Weighted clusters for a compass–Heisenberg-type model on the checkerboard lattice, K = (−1, −1), J = 1

Spins 1/2 with Pauli matrices σ = (X, Y, Z) sit on the infinite checkerboard lattice (a square lattice with both diagonals in every other square). Its 2D cell has four sites (A1 to A4), and A2(−1,0) is A2 shifted by (−1,0) cells. Each cell's twelve bonds form two symmetry classes:
class 1, K₁ = −1: x-bonds A1–A2(−1,0), A1–A3, A2–A4, A3–A4(−1,0); y-bonds A1–A2, A1–A3(0,−1), A2–A4(0,−1), A3–A4 (making a connected net)
class 2, K₂ = −1: z-bonds A1–A4, A1–A4(−1,−1), A2–A3, A2–A3(1,−1) (making chains)
H = Σ K σᵞᵢσᵞⱼ + J Σ σᵢ·σⱼ counts each bond once, with J = 1. Here γ is the bond's own axis. Bound the ground-state energy per site, e.

Bounds are rounded outwards (lower ones down, upper ones up), and a tiny safety margin can shift even round values. Unless stated otherwise, gaps and percentages come from the printed numbers.

Let k₁, k₂ be the means of ⟨σᵞσᵞ⟩ over each class and c₁, c₂ those of ⟨σ·σ⟩ over each class. Then e = −2k₁ − k₂ + 2c₁ + c₂. A symmetry that permutes the bonds' axes permutes X, Y and Z with them, by a rotation that includes time reversal if the permutation is odd. One bond is diagonal in Bell states, with levels −2, 2, 0, 0. Term by term, e ≥ −3 × 2 = −6.0000.

Any state bounds e from above. These repeat a unit along the given cell vectors, perhaps with commuting or disjoint gates on top, so that interval arithmetic can evaluate them on the infinite lattice.
optimized unit | repeated by | e ≤
four unentangled spins | (1,0) (0,1) | −2 + 10⁻⁶
four spins with 12 commuting gates exp(−iθSᶻSᶻ), one a bond, in local axes | (1,0) (0,1) | −2.1221
one 16-site cluster | (2,0) (0,2) | −2.1035
one 16-site cluster joined by three 4-site gates | (2,0) (0,2) | −2.1289

For Anderson's cluster bound, spread one cell's total couplings, −8 for k₁, −4 for k₂, 8 for c₁ and 4 for c₂, over the matching terms in a cluster, to make an operator W. Averaged over its symmetry copies, ⟨W⟩ = 4e in the ground state, so e ≥ λ/4 for its lowest eigenvalue λ. The weights can be tuned, and other terms added with weights that cancel over equivalent places, since neither changes that average. These are six of 50 clusters tried with tuned weights, each the best trade-off of bound and simplicity in its size range, except III, picked as a weaker contrast:
I, A1 with four of its six neighbours: A1, A2(−1,0), A3(0,−1), A4(−1,−1), A2
II, A1 with its six neighbours: A1, A4, A4(−1,−1), A2, A3, A2(−1,0), A3(0,−1)
III, a tetrahedron with four of its twelve neighbours: A1, A2, A3, A4, A1(1,1), A2(−1,1), A3(1,−1), A4(−1,−1)
IV, A1 with its six neighbours and two further sites: A1, A4, A4(−1,−1), A2, A3, A2(−1,0), A3(0,−1), A4(−1,0), A4(0,−1)
V, a class-2 bond with its eight neighbours: A1, A4, A2, A3, A1(1,1), A4(−1,−1), A2(−1,0), A2(0,1), A3(1,0), A3(0,−1)
VI, a class-1 square with its eight neighbours: A1, A2, A4(0,−1), A3(0,−1), A3, A4, A1(1,0), A1(0,−1), A2(−1,0), A2(0,−1), A3(1,−1), A4(−1,−1)

The table has certified lower bounds on e, with the number of free weights in brackets. The gap is from a row's best bound to the best trial state's energy, relative to that energy's magnitude, 2.1289.
cluster | sites | bonds by class | equal weights | tuned weights | added pair terms | added four-site terms | gap | seconds
I | 5 | 5+2 | −2.5980 | −2.3910 (10) | −2.3878 (22) | −2.3876 (36) | 12% | 0.1
II | 7 | 8+4 | −2.2545 | −2.2085 (4) | −2.2085 (7) | −2.2082 (11) | 3.7% | 0.3
III | 8 | 4+6 | −2.8386 | −2.3922 (2) | −2.3922 (3) | none free | 12% | 0.7
IV | 9 | 12+4 | −2.5630 | −2.2061 (6) | −2.1889 (20) | not run | 2.8% | 0.8
V | 10 | 12+6 | −2.2399 | −2.1865 (10) | −2.1841 (21) | not run | 2.6% | 0.6
VI | 12 | 16+8 | −2.2111 | −2.1686 (4) | −2.1612 (17) | not run | 1.5% | 2
On VI, tuned weights close 52% of the gap from −2.2111 and added pair terms 9.0%. The 7 sites of II beat the 8 of III by 0.184.

Number the sites of VI from 1 to 12. Each row's terms share its weight evenly.
for | terms | equal weight | mean in a ground state of that W | tuned weight
k₁ | 1–2, 1–4, 2–3, 3–4 | −2 | −0.247 | −6.31
k₁ | 1–5, 1–9, 2–6, 2–7, 3–10, 3–11, 4–8, 4–12 | −4 | 0.411 | −3.48
k₁ | 5–6, 7–11, 8–10, 9–12 | −2 | −0.530 | 1.79
k₂ | 1–6, 1–12, 2–5, 2–11, 3–7, 3–8, 4–9, 4–10 | −4 | 0.411 | −4
c₁ | 1–2, 1–4, 2–3, 3–4 | 2 | −1.451 | 4.52
c₁ | 1–5, 1–9, 2–6, 2–7, 3–10, 3–11, 4–8, 4–12 | 4 | −0.013 | 3.74
c₁ | 5–6, 7–11, 8–10, 9–12 | 2 | −2.050 | −0.26
c₂ | 1–6, 1–12, 2–5, 2–11, 3–7, 3–8, 4–9, 4–10 | 4 | −0.013 | 4
Equal weights let c₁ be −2.050 on 5–6 but −0.013 on the equivalent 1–5. Tuning gives these two terms the weights −0.065 and 0.47, and both means become −0.139 in a mixture of the tuned W's lowest states. With these rounded weights, interval Cholesky factorization proves W ≥ −8.6751, so e ≥ −2.1688. The table's −2.1686 comes from a separate certificate, with the weights tuned to seven decimals.

That optimum still tells apart operators that the lattice makes equivalent. Added terms equalize the sets (a), (b) and (c) in turn, each the best of up to four tried, using three of the 13 further free weights.
set | added terms | mean just before its turn | weight
(a) | X₁X₁₀, X₁X₁₁, X₂X₁₂, X₄X₆, X₃X₅, X₄X₇, X₂X₈, X₃X₉ | 0.471 | −0.29
(a) | Y₅Y₁₂, Y₅Y₇, Y₇Y₁₀, Y₈Y₉, Y₈Y₁₁, Y₆Y₉, Y₁₀Y₁₂, Y₆Y₁₁ | 0.516 | 0.29
(b) | Z₁Z₁₀, Z₁Z₁₁, Z₂Z₁₂, Z₄Z₆, Z₃Z₅, Z₄Z₇, Z₂Z₈, Z₃Z₉ | 0.066 | 0.21
(b) | Z₅Z₁₂, Z₅Z₇, Z₇Z₁₀, Z₈Z₉, Z₈Z₁₁, Z₆Z₉, Z₁₀Z₁₂, Z₆Z₁₁ | 0.035 | −0.21
(c) | X₁X₇, X₃X₆, X₄X₅, X₄X₁₁, X₁X₈, X₂X₉, X₂X₁₀, X₃X₁₂ | −0.423 | 0.21
(c) | Y₁Y₇, Y₃Y₆, Y₄Y₅, Y₄Y₁₁, Y₁Y₈, Y₂Y₉, Y₂Y₁₀, Y₃Y₁₂ | −0.443 | −0.21
The eight earlier weights are now −7.14, −2.39, 1.53, −4, 4.77, 3.42, −0.19, 4. With this rounding, W ≥ −8.6661, so e ≥ −2.1666, a gain of 0.0022. With unrounded weights, the three steps bring 43%, 35% and 22% of the gain. The table's −2.1612 comes from a separate certificate, with all 17 free weights tuned to seven decimals.

The best lower bound is the table's entry for VI with added pair terms, whose certificate isn't printed. So −2.1612 ≤ e ≤ −2.1289, which is 0.1289 to 0.1612 below the unentangled state's −2. Diagonalizing 16 sites with periods (2,0) (0,2) gives an uncertified −2.1403.
uncertified mean | optimum of cluster VI | best trial state | difference × coefficient in e
k₁ | 0.2873 | −0.1256 | 0.8258
k₂ | 0.0158 | 0.9311 | −0.9153
c₁ | −0.3320 | −1.2045 | −1.7450
c₂ | −0.9068 | 0.9599 | 1.8667
The last column adds up to 0.0322, which differs from cluster VI's gap of 0.0323 owing to rounding.

Retuning cluster V, without added terms, at other values of J gives these bounds, beside its uncertified means:
J | e ≥ | k₁ | k₂ | c₁ | c₂
0.25 | −1.3267 | 0.37 | 0.51 | −0.21 | 0.10
0.5 | −1.5001 | 0.36 | 0.29 | −0.29 | −0.42
0.75 | −1.8039 | 0.12 | 0.51 | −0.73 | 0.05
1.25 | −2.6198 | 0.02 | 0.31 | −0.80 | −0.21
1.5 | −3.0881 | −0.02 | 0.24 | −0.82 | −0.28
2 | −4.0919 | −0.09 | 0.12 | −0.84 | −0.38
Used as a trial state at another J, the original ground state has energy e + (2c₁ + c₂)(J − 1), which can't be below that row's bound. Since e ≤ −2.1289, J = 1.5 gives 2c₁ + c₂ ≥ (−3.0881 + 2.1289)/0.5 ≥ −1.919 and J = 0.75 gives 2c₁ + c₂ ≤ (−1.8039 + 2.1289)/(−0.25) ≤ −1.300.